A local average in the Ising ferromagnet in a field on a two-dimensional net with coordination 4 and 6

The infinite net has sites A, B and C in each cell (x,y). The bonds are A–B(−1,−1), A–B(−1,1), A–C, A–C(0,−1), B–C, B–C(0,−1), C–C(0,1) and their translates, where a bare letter means cell 0. Each site has a spin + or −, and δᵢⱼ is 1 for equal spins and 0 otherwise, while uᵢ is 1 for + and 0 for −. The Boltzmann weight has a factor (4/3)^δᵢⱼ for each bond and (5/3)^uᵢ for each site. Up to a shift of the energy's zero, that is H = −ΣJσᵢσⱼ − hΣσᵢ with βJ = 0.144 and βh = 0.255. Bound ⟨uᵢ⟩ on site B, averaged over the lattice's symmetries, in any periodic Gibbs state.

Bounds are rounded outwards (lower ones down, upper ones up), and the gaps between them come from the printed numbers.

Averaging over lattice symmetries keeps a state Gibbs. In a Gibbs state any finite set of free sites has Boltzmann probabilities given its boundary (the Dobrushin–Lanford–Ruelle equations), but the boundary's distribution is unknown. So any quantity's average lies between its least and greatest conditional mean, and terms that average to zero by symmetry may be added to it first. The tables give these conditional means, with one boundary state for each distinct row of means, and in each ⟨X⟩ is the wanted average.

Let site 0 = A be free, with the boundary 1 = B(−1,−1), 2 = B(−1,1), 3 = C, 4 = C(0,−1). Take X = u₀ and Y = (u₁ + u₂)/2. By symmetry ⟨X⟩ = ⟨Y⟩.
boundary | odds +:− | X | Y | X + (2/5)(X − Y) | X + (2/9)(X − Y)
++++ | 1280:243 | 1280/1523 | 1 | 0.777 | 1226/1523
+++− | 80:27 | 80/107 | 1 | 0.647 | 0.692
++−− | 5:3 | 5/8 | 1 | 19/40 | 0.542
+−++ | 80:27 | 80/107 | 1/2 | 0.847 | 0.803
+−+− | 5:3 | 5/8 | 1/2 | 0.675 | 0.653
+−−− | 15:16 | 15/31 | 1/2 | 0.477 | 0.480
−−++ | 5:3 | 5/8 | 0 | 0.875 | 0.764
−−+− | 15:16 | 15/31 | 0 | 0.677 | 0.591
−−−− | 135:256 | 135/391 | 0 | 0.483 | 0.422
X + (2/5)(X − Y) is least at ++−−, so ⟨X⟩ ≥ 19/40. X + (2/9)(X − Y) is greatest at ++++, so ⟨X⟩ ≤ 1226/1523.

Using every such identity gives a linear program for the boundary states' probabilities. Each row below adds one set of free sites, which replaces any that it contains. Gaps are relative to |⟨uᵢ⟩ − 1/2|, the distance from random states, which is 0.241 at the last row's midpoint.
region added | unknowns | ⟨uᵢ⟩ ≥ | ⟨uᵢ⟩ ≤ | gap | time
each single site | 34 | 0.705 | 0.759 | 22% | 0.01 s
B(−1,−1), A | 60 | 0.729 | 0.749 | 8.3% | 0.01 s
C(0,−1), A | 164 | 0.730 | 0.747 | 7.1% | 0.04 s
C, C(0,1) | 248 | 0.733 | 0.746 | 5.4% | 0.07 s
A, B(−1,1), A(0,2) | 348 | 0.7356 | 0.7444 | 3.7% | 0.1 s
A, C, A(0,1) | 356 | 0.7357 | 0.7441 | 3.5% | 0.1 s
A, B, C, A(0,1) | 732 | 0.7373 | 0.7433 | 2.5% | 0.7 s
A, B, C, A(0,1), B(0,1) | 508 | 0.7373 | 0.7432 | 2.4% | 0.2 s
A, B, C, C(0,1), A(0,2), B(0,2) | 736 | 0.7393 | 0.7424 | 1.3% | 0.7 s
A, B, C, A(0,1), C(0,1), A(0,2), B(0,2) | 1,512 | 0.7395 | 0.7423 | 1.2% | 10 s

In row 7, the range is [0.4590, 0.8066] from one region and its own symmetries alone, [0.7197, 0.7498] with identities between single sites and [0.7370, 0.7436] with those between pairs. The largest shifts, in total variation, that each neighbour alone can cause in a site's distribution sum to as much as 6×35/248 ≈ 0.847, so Dobrushin's criterion proves the Gibbs state unique. With the weight (4/3)^(δᵢⱼ) changed to w^(δᵢⱼ), row 7 gives [0.6515, 0.6517] at w = 11/10, [0.6846, 0.6858] at w = 6/5, [0.8668, 0.8840] at w = 5/3 and [0.7945, 0.9815] at w = 5/2.